Exactly solvable pieces for the spin-1/2 Heisenberg model on a bond-depleted triangular lattice, J = (1/4, 1, −1, 3/4)

Spins 1/2 sit on an infinite triangular lattice with 4/15 of its bonds removed. Its 2D cell has five sites (A1, A2, B, C1, C2), and B(1,0) is B shifted by (1,0) cells. Each cell's eleven bonds form four symmetry classes:
class 1, J₁ = 1/4: A1–B, A1–B(1,0), A2–B, A2–B(1,0) (making one-dimensional strands)
class 2, J₂ = 1: A1–C1, A1–C1(1,0), A2–C2(0,−1), A2–C2(1,−1) (making chains)
class 3, J₃ = −1: C1–C2, C1–C2(−1,0) (making chains)
class 4, J₄ = 3/4: A1–A2 (making dimers)
H = Σ J Sᵢ·Sⱼ counts each bond once, with ħ = 1. Bound the ground-state energy per site, e.

Decimal bounds are rounded outwards (lower ones down, upper ones up). Gaps and percentages come from the printed numbers.

Let cₖ be the mean of ⟨S·S⟩ over class k. The classes have 4/5, 4/5, 2/5 and 1/5 bonds per site, so e = (1/5)c₁ + (4/5)c₂ − (2/5)c₃ + (3/20)c₄. An operator inequality on a small piece, averaged over its symmetry copies, constrains c₁, c₂, c₃ and c₄ in any state. Minimizing e under such constraints gives a lower bound. A piece's sites are numbered as listed, and a sum of spins shares its letter with its quantum number.

Single bonds allow −3/4 ≤ c₁, c₂, c₃, c₄ ≤ 1/4, so e ≥ −77/80, with the optimum c = (−3/4, −3/4, 1/4, −3/4).

Stars.
(a) On the two-arm star {A1, C1, C1(1,0)}, K = S₂+S₃ and T = S₁+K give S₁·K = (1/2)T(T+1) − (1/2)K(K+1) − 3/8, with minimum −1 at (K, T) = (1, 1/2) (next 0 at (0, 1/2), then 1/2 at (1, 3/2)). Its two bonds of class 2 give 2c₂ ≥ −1, which the last optimum's −3/2 violates.
(b) On the three-arm star {A1, A2, C1, C1(1,0)}, K = S₂+S₃+S₄ and T = S₁+K give S₁·K = (1/2)T(T+1) − (1/2)K(K+1) − 3/8, with minimum −5/4 at (K, T) = (3/2, 1) (next −3/4 at (1/2, 0), then 1/4 at (1/2, 1)). Its bonds 1–3, 1–4 (class 2) and 1–2 (class 4) give 2c₂ + c₄ ≥ −5/4, which the last optimum's −9/4 violates.
(c) The three-arm star {A1, B, C1, C1(1,0)} has the levels of (b). Its bonds 1–2 (class 1) and 1–3, 1–4 (class 2) give c₁ + 2c₂ ≥ −5/4, which the last optimum's −9/4 violates.
By c₃ ≤ 1/4, (a), (b) and (c), e = (2/5)(−c₃) + (1/20)(2c₂) + (3/20)(2c₂ + c₄) + (1/5)(c₁ + 2c₂) ≥ −1/10 − 1/20 − 3/16 − 1/4 = −47/80, now at c = (−1/4, −1/2, 1/4, −1/4).

Simplices.
(d) On the triangle {A1, A2, B}, T = S₁+S₂+S₃ gives S₁·S₂ + S₁·S₃ + S₂·S₃ = (1/2)T(T+1) − 9/8, with minimum −3/4 at T = 1/2 (next 3/4 at 3/2). Its bonds 1–3, 2–3 (class 1) and 1–2 (class 4) give 2c₁ + c₄ ≥ −3/4, which the last optimum's −3/4 just meets.
They gain nothing, as c = (−1/4, −1/2, 1/4, −1/4) still satisfies the one inequality kept for these pieces.

Complete multipartite pieces gain nothing, as c = (−1/4, −1/2, 1/4, −1/4) still satisfies all 3 inequalities kept for these pieces, which aren't listed here.

Pieces with weighted inner bonds.
(e) On the 5-site piece {A1, C1, C1(1,0), A2, B}, K = S₄+S₅, L = S₂+S₃+K and T = S₁+L give 2S₁·L + S₄·S₅ = T(T+1) − L(L+1) + (1/2)K(K+1) − 3/2, with minimum −11/4 at (K, L, T) = (0, 1, 1/2) and (1, 2, 3/2) (next −7/4 at (1, 1, 1/2)). Its bonds 1–5, 4–5 (class 1), 1–2, 1–3 (class 2) and 1–4 (class 4), counted with their weights, give 3c₁ + 4c₂ + 2c₄ ≥ −11/4, which the last optimum's −13/4 violates.
By c₃ ≤ 1/4, (a), (b) and (e), e = (2/5)(−c₃) + (1/4)(2c₂) + (1/60)(2c₂ + c₄) + (1/15)(3c₁ + 4c₂ + 2c₄) ≥ −1/10 − 1/4 − 1/48 − 11/60 = −133/240, now at c = (−1/12, −1/2, 1/4, −1/4).

Trial states give upper bounds.
Point the spins in a plane, with A1 at 0°, A2 at 150°, B at 240°, C1 at 180°, C2 at 180°, and turn them by 0° and 210° per cell along the two axes. Then c₁ = (1/8)cos 90° + (1/8)cos 120°, c₂ = (1/4)cos 180°, c₃ = (1/4)cos 0° and c₄ = (1/4)cos 150°, so e ≤ −0.3449.
Put A2, C1 and C2 down and A1 and B up, reversing with each step along the second axis. Then 2 of 4, 4 of 4, 0 of 2 and 1 of 1 bonds are antiparallel, so c = (0, −1/4, 1/4, −1/4) and e ≤ −27/80 = −0.3375.
On each antiparallel bond of class 2 or 4, with i up and j down, now apply exp(−2iθ SˣᵢSʸⱼ), and write s = sin θ, u = cos θ. These gates commute, and a partner of spin S shortens a site's mean spin by u^(2S). Summing 2S over a site's partners gives m = 3 (A1, A2), 0 (B) and 2 (C1, C2). With g = uᵐ⁻¹, a gated bond's ⟨S·S⟩ is multiplied by gᵢgⱼ + s(gᵢ + gⱼ), and any other's by u^(2S) for each partner that its ends don't share:
  c₁ = 0
  c₂ = −(1/4)u³ − (1/4)su − (1/4)su²
  c₃ = (1/4)u⁴
  c₄ = −(1/4)u⁴ − (1/2)su²
At s = 0.33, c ≈ (0, −0.3617, 0.1985, −0.3455) and e ≤ −0.4205.
Or isolate the bonds {A1, C1} and {A2, C2(0,−1)}, repeated in every cell, and leave the other spin unpolarized. Rotation-averaged ground states make all other bonds vanish. So e ≤ (−2 × 3/4)/5 = −3/10 = −0.3.

Each row keeps the pieces above it, except in the last column. Gaps run from the exact fractions above to the −0.4205 of the gated state, relative to its magnitude.
pieces added | inequalities kept for these pieces (the strongest for each left side) | e ≥ | gap | e ≥ from these and single bonds
single bonds | 8 | −0.9625 | 129% | −0.9625
stars | 17 | −0.5875 | 40% | −0.5875
simplices | 1 | −0.5875 | 40% | −0.8125
complete multipartite pieces | 3 | −0.5875 | 40% | −0.8625
pieces with weighted inner bonds | 22 | −0.5542 | 32% | −0.6853
The last column also rests on:
  2c₁ + 2c₂ ≥ −2, from equal weights on the square {A1, A1(1,0), B(1,0), C1(1,0)} (opposite corners first)
  −4c₁ + c₄ ≥ −3/4, from weights 1 (2–3) and −2 (1–2, 1–3) on the triangle {B, A1, A2}
  for simplices, e = (4/5)c₂ + (2/5)(−c₃) + (1/20)c₄ + (1/10)(2c₁ + c₄) ≥ −3/5 − 1/10 − 3/80 − 3/40 = −13/16
  for complete multipartite pieces, e = (3/5)c₂ + (2/5)(−c₃) + (3/20)c₄ + (1/10)(2c₁ + 2c₂) ≥ −9/20 − 1/10 − 9/80 − 1/5 = −69/80
  for pieces with weighted inner bonds, e = (28/55)c₂ + (2/5)(−c₃) + (1/220)(−4c₁ + c₄) + (4/55)(3c₁ + 4c₂ + 2c₄) ≥ −21/55 − 1/10 − 3/880 − 1/5 = −603/880
Of the inequalities kept in all rows together, 36 aren't printed above, as no bound in the table needs them.

So −0.5542 ≤ e ≤ −0.4205. The gated state leaves slack 0.0515 in c₃ ≤ 1/4, 0.2766 in (a), 0.1811 in (b) and 0.6122 in (e). Multiplied by 2/5, 1/4, 1/60 and 1/15, that is 15%, 52%, 2% and 31% of the gap of 0.1337. With e ≤ −0.4205, single bonds and the lettered inequalities force c₁ ≥ −0.500; −0.500 ≤ c₂ ≤ −0.261; c₃ ≥ −0.085; c₄ ≥ −0.728. Separable pairs have c₂ ≥ −1/4, so there are entangled bonds in class 2.

Varying J₁ alone also uses:
  2c₁ + 2c₂ ≥ −3/2, from equal weights on the four-arm star {A1, B, C1, B(1,0), C1(1,0)}
  8c₁ + 2c₄ ≥ −5/2, from weights 2 (1–2, 1–3, 1–4, 1–5) and 1 (2–3, 4–5) on the bow tie {B, A1, A2, A1(−1,0), A2(−1,0)}
  8c₁ + 6c₂ + 3c₄ ≥ −19/4, from weights 3 (1–2, 1–3, 1–4, 1–5, 1–6) and 1 (4–5, 4–6) on the 6-site piece {A1, C1, C1(1,0), A2, B, B(1,0)}
The bound is then a broken line:
J₁ | optimal c | e ≥
0 to 9/32 | (−1/12, −1/2, 1/4, −1/4) | −43/80 − (1/15)J₁
9/32 to 1/2 | (−5/28, −1/2, 1/4, −3/28) | −289/560 − (1/7)J₁
1/2 to 9/8 | (−1/4, −1/2, 1/4, 1/12) | −39/80 − (1/5)J₁
9/8 to 7/4 | (−7/20, −2/5, 1/4, 3/20) | −159/400 − (7/25)J₁
7/4 to 2 | (−3/8, −3/8, 1/4, 1/4) | −29/80 − (3/10)J₁